Bounds on the spin states of a tetrahedron of two-orbital ions with seven electrons

The cluster has eight orbitals and seven electrons, with model parameters in eV:
- ions A, B, C and D: orbitals a and b at ε = 0, with a raised by 0.3; U = 5, J = 0.8
Each atom has Σ εᵢnᵢ + U Σ nᵢ↑nᵢ↓, plus Kanamori's (U − 5J/2)nᵢnⱼ − 2J Sᵢ·Sⱼ + J(c†ᵢ↑c†ᵢ↓cⱼ↓cⱼ↑ + h.c.) for each pair of its orbitals. The hopping −t Σσ (c†ᵢσ cⱼσ + h.c.) has t = 1 for A(a)–B(a), B(a)–C(a), C(a)–D(a), A(a)–D(a), A(a)–C(a) and B(a)–D(a); t = 0.5 for A(b)–B(b), B(b)–C(b), C(b)–D(b), A(b)–D(b), A(b)–C(b) and B(b)–D(b).

E(S) is this finite model's lowest energy with total spin S, measured from 8.7 eV, the rounded minimum without hopping. Which spin is lowest, and how much of the Hilbert space does a proof need?

Bounds are rounded outwards (lower ones down, upper ones up, after a tiny safety margin that can shift even round values). Unless stated otherwise, differences and percentages come from the printed numbers.

Write n(s) for an atom with n electrons and spin s. The atomic multiplets used below are
- A, B, C and D: 1(1/2) at 0 and 0.3; 2(1) at 2.9; 2(0) at 4.446, 4.5 and 6.154; 3(1/2) at 11.3 and 11.6

Sort the states of spin S into classes by the multiplet on each atom, merging classes that differ by a symmetry of the bond pattern. If a state's parts have lengths xₖ, then ⟨H⟩ ≥ Σ fₖxₖ² − 2Σ τₖₗxₖxₗ, where fₖ is class k's atomic energy and τₖₗ, for l < k, is the norm of the hopping between two classes. So this comparison matrix's lowest eigenvalue bounds E(S) from below. H also conserves the parity of the electron count in each of {A(a), B(a), C(a), D(a)} and {A(b), B(b), C(b), D(b)}, so each parity sector can have its own matrix, and E(S) is at least the least of their bounds. Numerically a lowest state lies in (odd, even) for S = 1/2 and 7/2. There the matrix has 52 classes for S = 1/2 and one class for S = 7/2, of which the table lists the main ones. Hopping within a class lowers f by the amount shown.

class | A B C D | f | τ to earlier rows, S = 1/2 | τ to earlier rows, S = 7/2 | x² at the bound, S = 1/2 | true weight
1 | 2(1) 2(1) 2(1) 1(1/2) | 0 | 1.50 within | 1.00 within | 0.073 | 0.677
2 | 2(1) 2(1) 2(0) 1(1/2) | 1.6 | 1.12 to 1, 1.91 within | no such state | 0.091 | 0.061
3 | 2(1) 2(1) 2(0) 1(1/2) | 1.846 | 0.650 to 1, 0.291 to 2, 1.02 within | no such state | 0.071 | 0.035
4 | 2(1) 2(0) 2(0) 1(1/2) | 3.2 | 1.41 to 2, 1.00 within | no such state | 0.028 | 0.015
5 | 2(1) 2(0) 2(0) 1(1/2) | 3.446 | 0.581 to 2, 0.500 to 3, 0.411 to 4, 0.710 within | no such state | 0.053 | 0.002
6 | 2(1) 2(1) 2(0) 1(1/2) | 3.554 | 0.450 to 1, 0.201 to 2, 0.468 to 3, 1.36 within | no such state | 0.037 | 0.009
7 | 2(1) 2(0) 2(0) 1(1/2) | 4.8 | 1.16 to 3, 0.581 to 5, 0.806 to 6, 0.846 within | no such state | 0.038 | 0.002
8 | 2(1) 2(0) 2(0) 1(1/2) | 5.154 | 0.403 to 2, 0.285 to 4, 0.468 to 5, 0.500 to 6, 0.403 to 7, 1.05 within | no such state | 0.030 | 0.0004
9 | 3(1/2) 2(1) 1(1/2) 1(1/2) | 11.3 + 2.9 + 0.3 − 8.7 = 5.8 | 1.22 to 1, 1.00 to 2, 1.74 to 3, 0.500 to 4, 1.23 to 5, 1.21 to 6, 1.41 to 7, 0.854 to 8, 1.35 within | no such state | 0.106 | 0.033
10 | 3(1/2) 2(1) 1(1/2) 1(1/2) | 11.6 + 2.9 − 8.7 = 5.8 | 3.00 to 1, 2.33 to 2, 1.12 to 4, 0.866 to 7, 1.88 within | no such state | 0.060 | 0.124
11 | 3(1/2) 2(1) 1(1/2) 1(1/2) | 6.4 | 1.38 to 3, 1.05 to 5, 1.99 to 6, 1.51 to 8, 1.29 within | no such state | 0.030 | 0.00002
12 | 3(1/2) 2(0) 1(1/2) 1(1/2) | 7.4 | 0.866 to 2, 0.866 to 4, 1.23 to 5, 0.854 to 8, 1.47 to 9, 0.877 within | no such state | 0.038 | 0.002
13 | 3(1/2) 2(0) 1(1/2) 1(1/2) | 7.646 | 1.73 to 3, 1.41 to 5, 1.23 to 7, 1.01 to 9, 0.712 to 10, 0.987 to 11, 0.581 to 12, 0.737 within | no such state | 0.044 | 0.005
14 | 3(1/2) 2(0) 1(1/2) 1(1/2) | 9.354 | 1.73 to 6, 0.854 to 7, 1.41 to 8, 0.698 to 9, 0.493 to 10, 1.42 to 11, 0.403 to 12, 0.789 to 13, 1.03 within | no such state | 0.026 | 0.001
the rest | … | … | … | … | 0.275 | 0.034

With their entries unrounded, the whole matrices' lowest eigenvalues are at least −8.262 and −1.001. Next, keep all states below a cut in f. Alone they give an upper bound. Keeping their coupling to the rest, whose own block is replaced by floors from its comparison matrix, gives a lower bound. For S = 1/2 the cuts keep 32, 128, 576, 1540 and 2136 of 2352 states. The last row is a verified diagonalization, and the others took 64 s in all.

method | E(1/2) | E(3/2) | E(5/2) | E(7/2)
classes by charge alone | ≥ −5.679 | ≥ −5.568 | ≥ −4.068 | ≥ −1.001
classes by multiplet | ≥ −8.309 | ≥ −7.681 | ≥ −4.404 | ≥ −1.001
classes by multiplet and parity | ≥ −8.309 | ≥ −7.681 | ≥ −4.404 | ≥ −1.001
cut at 1 eV | [−8.309, −1.499] | [−7.681, −1.499] | [−4.371, −1.499] | [−1.001, −0.999]
cut at 3 eV | [−8.309, −1.869] | [−7.290, −1.789] | [−3.173, −1.658] | [−1.001, −0.999]
cut at 6 eV | [−5.797, −3.296] | [−4.681, −3.184] | [−2.883, −2.880] | [−1.001, −0.999]
cut at 10 eV | [−3.664, −3.528] | [−3.418, −3.313] | [−2.882, −2.881] | [−1.001, −0.999]
cut at 16 eV | [−3.606, −3.581] | [−3.400, −3.376] | [−2.882, −2.881] | [−1.001, −0.999]
all states | [−3.6031, −3.6030] | [−3.3979, −3.3978] | [−2.8820, −2.8819] | [−1.0001, −0.9999]

For S = 1/2 the multiplet bound in the sector shown misses the last row's upper end by 4.659 eV, or 129% of |E(1/2)|, which measures the gain from hopping. Making the true state's couplings between classes all negative accounts for 2% of the unrounded slack; that part is interference around loops of classes. Finer classes needn't help: for S = 1/2, 3/2 and 5/2, splitting the charge classes by multiplet lowers the bound. The ground state is a doublet, and the quartet is 205.1 to 205.3 meV higher. Given its upper bound, the rows down to the cut at 10 eV already exclude the other spins shown.

With every hopping scaled, the bound by multiplet and parity and a numerical eigenvector give these brackets.

factor | E(1/2) | E(3/2) | E(5/2) | E(7/2) | width/|E(1/2)|
0.25 | [−0.629, −0.538] | [−0.637, −0.510] | [−0.578, −0.461] | [−0.25001, −0.24999] | 17%
0.5 | [−2.220, −1.357] | [−2.214, −1.273] | [−1.594, −1.106] | [−0.50001, −0.49999] | 64%
1.5 | [−15.338, −6.341] | [−13.898, −6.369] | [−7.659, −5.026] | [−1.50001, −1.49999] | 142%
2 | [−22.588, −9.471] | [−20.276, −9.941] | [−11.272, −7.330] | [−2.00001, −1.99999] | 138%